Sums of squares for the gap of a 5-state chain with a matrix-product ground state

On an infinite chain with the states |0⟩, |1⟩, |2⟩, |3⟩, |4⟩, Ω has amplitudes ⋯A(s₁)A(s₂)⋯, where
A(0) = [[0,2,0], [0,0,−2], [0,0,0]]
A(1) = [[1,0,0], [0,1,0], [0,0,2]]
A(2) = [[0,0,0], [0,0,0], [2,0,0]]
A(3) = [[0,0,1], [0,0,0], [0,0,0]]
A(4) = [[0,0,0], [2,0,0], [0,2,0]]
In H = Σhᵢ, each h projects 2 adjacent sites on the kernel of their density matrix in Ω. Bound the bulk gap Δ.

All bounds are rounded outwards (lower ones down, upper ones up). The percentage width comes from the printed bounds, as does the percentage after “at least”, which is rounded down.

The entries of A(s₁)A(s₂) give the 2-site states that occur in Ω:
(1,1): 4|04⟩ + |11⟩ + 2|32⟩
(1,2): 2|01⟩ + 2|10⟩ + 2|34⟩
(1,3): −4|00⟩ + |13⟩ + 2|31⟩
(2,1): −4|02⟩ + 2|14⟩ + 2|41⟩
(2,2): −4|04⟩ + |11⟩ + 4|40⟩
(2,3): −4|01⟩ − 2|10⟩ + 2|43⟩
(3,1): 4|12⟩ + 2|21⟩ + 4|44⟩
(3,2): 4|14⟩ + 4|20⟩ + 2|41⟩
(3,3): 4|11⟩ + 2|23⟩ − 4|40⟩
They span 9 of 25 dimensions. Products of length 2 span all 3×3 matrices and 3 sites have exactly 9 zero-energy states. So on any longer stretch those differ only by their end indices, and Ω is the infinite chain's only one. The range of h, split into the parts P that it does not mix, is the orthogonal complement, spanned by these orthogonal vectors (squared norms in brackets):
P₁: φ₁ = |03⟩ (1); φ₂ = |22⟩ (1); φ₃ = |24⟩ (1); φ₄ = |30⟩ (1); φ₅ = |33⟩ (1); φ₆ = |42⟩ (1)
P₂: φ₇ = |00⟩ + 2|31⟩ (5); φ₈ = 2|00⟩ + 10|13⟩ − |31⟩ (105)
P₃: φ₉ = |01⟩ − |10⟩ + |43⟩ (3); φ₁₀ = |10⟩ − |34⟩ + |43⟩ (3)
P₄: φ₁₁ = |02⟩ − |20⟩ + 2|41⟩ (6); φ₁₂ = |02⟩ + 4|14⟩ − 3|20⟩ − 2|41⟩ (30)
P₅: φ₁₃ = |04⟩ + 2|23⟩ − 2|32⟩ + |40⟩ (10); φ₁₄ = 17|04⟩ + 40|11⟩ − 66|23⟩ − 54|32⟩ + 7|40⟩ (9210)
P₆: φ₁₅ = |12⟩ − |44⟩ (2); φ₁₆ = |12⟩ − 4|21⟩ + |44⟩ (18)

The transfer map E(X) = ΣA(s)XA(s)ᵀ is [[1,4,1], [4,1,4], [4,4,4]] on X₁₁,X₂₂,X₃₃, [[1,−4], [4,2]] on X₁₂,X₂₃ (likewise transposed) and 2 on X₁₃ (likewise transposed). From (x + 3)x(x − 2)²(x − 9)(x² − 3x + 18)² = 0 its top eigenvalue is λ = 9, with left eigenvector L = diag(1, 1, 1) and right R = diag(2, 3, 4). The next in modulus is 4.24e^(±0.38πi), so the correlation length is 1.33.

Upper bound. Superpose, with phases zˣ = e^(ikx), the states in which site x has B in place of A, where B(0) = 4e₂₂, B(1) = e₂₁ − e₃₂, B(2) = 0, B(3) = −e₁₂ + e₂₃, B(4) = 0 in matrix units eᵢⱼ. A term of H feels only the copies with B under it, and each φ with N ≠ 0 contributes:
φ | N = ⟨φ|BA + zAB⟩ | tr(N†LNR)/‖φ‖²
φ₁ | 2ze₁₃ | 16
φ₄ | 2e₁₃ | 16
φ₇ | (−2+6z)e₁₂ − 4e₂₃ | 184/5 − (72/5) cos k
φ₈ | (1+7z)e₁₂ + (−8+10z)e₂₃ | 806/105 − (598/105) cos k
φ₉ | 2ze₁₁ + (2−4z)e₂₂ + (−2+2z)e₃₃ | 100/3 − (80/3) cos k
φ₁₀ | 2e₁₁ + 2ze₂₂ + (2+2z)e₃₃ | 52/3 + (32/3) cos k
φ₁₁ | 4ze₃₁ | 16/3
φ₁₂ | (−8−4z)e₃₁ | 16/3 + (64/15) cos k
φ₁₃ | 4e₂₁ + 4ze₃₂ | 8
φ₁₄ | (68+40z)e₂₁ + (−40+108z)e₃₂ | 5224/921 − (1504/921) cos k
The sum 151.48 − 33.462 cos k, over λ²tr(LR) = 729, is the energy per site: 0.1848 at k = π/3. Copies 0,1,2,3 sites apart overlap by 20/27, 7/81, −404/2187, −530/6561, and the Fourier sum of all overlaps is the squared norm per site, 1.189. So Δ ≤ 0.156. The single mode Σₓe^(ikx)(Oₓ − ⟨O⟩)Ω with O = |0⟩⟨1| and k = 0 gives 0.364. Optimizing B on 1, 2, 3 sites (36, 180, 900 parameters, 11 s) gives Δ ≤ 0.141, 0.118, 0.116 at k = 3π/8.

Lower bounds. Let εₘ be the least nonzero level of m consecutive terms with open ends. Terms more than 1 apart commute, so their products are ≥ 0, and ‖h‖ ≤ 1. Squaring the block and adding its translates, as Knabe did, then gives Δ ≥ (mεₘ − 1)/(m − 1), which no length below makes positive. More flexibly, a semidefinite program makes Σᵢⱼhᵢhⱼ/(m − |i − j|) − γΣhᵢ/m + Y⊗1 − 1⊗Y ≥ 0 on the block, where Y acts on the excited states of m − 1 terms, within each class of strings that they connect. Over all translates Y cancels and only distant products are missing, so H² ≥ γH and Δ ≥ γ.
m | largest matrix | εₘ ≥ | unknowns in Y | γ | seconds
2 | 19 | 0.1554 | 21 | fails (≈ −0.47) | 0.06
3 | 85 | 0.1359 | 768 | 0.0462 | 1
4 | 381 | 0.1332 | – | not run | 0.7

What mattered at m = 3. Each version of that inequality is limited by a worst block state (uncertified), whose products at distance 0, 1, … add up to about the best γ, in units of its energy. With Y = 0 it has 25, 51, 24% of its energy on successive terms, whereas Y forces equal shares.
version | % of its energy in the leading parts of h | products by distance | γ
Y = 0 | P₂: 29, P₁: 25, P₃: 24, P₅: 13, the rest: 9 | 1.000, −1.301, 0.024 | none
no products beyond distance 1 | P₃: 20, P₁: 18, P₄: 18, P₅: 17, the rest: 27 | 1.000, −1.259 | none
full | P₃: 24, P₂: 19, P₁: 18, P₄: 16, the rest: 23 | 1.0000, −1.0315, 0.0778 | 0.0462
The best trial state puts 22, 26, 30, 10, 11, 1% of its energy in P₁, P₂, P₃, P₄, P₅, P₆.

So 0.0462 ≤ Δ ≤ 0.116, a width of 60% of the upper bound. The level ε₄ exceeds Δ by at least 14%. A ring of 6 sites has gap 0.118 (uncertified), but these bounds are for the infinite chain.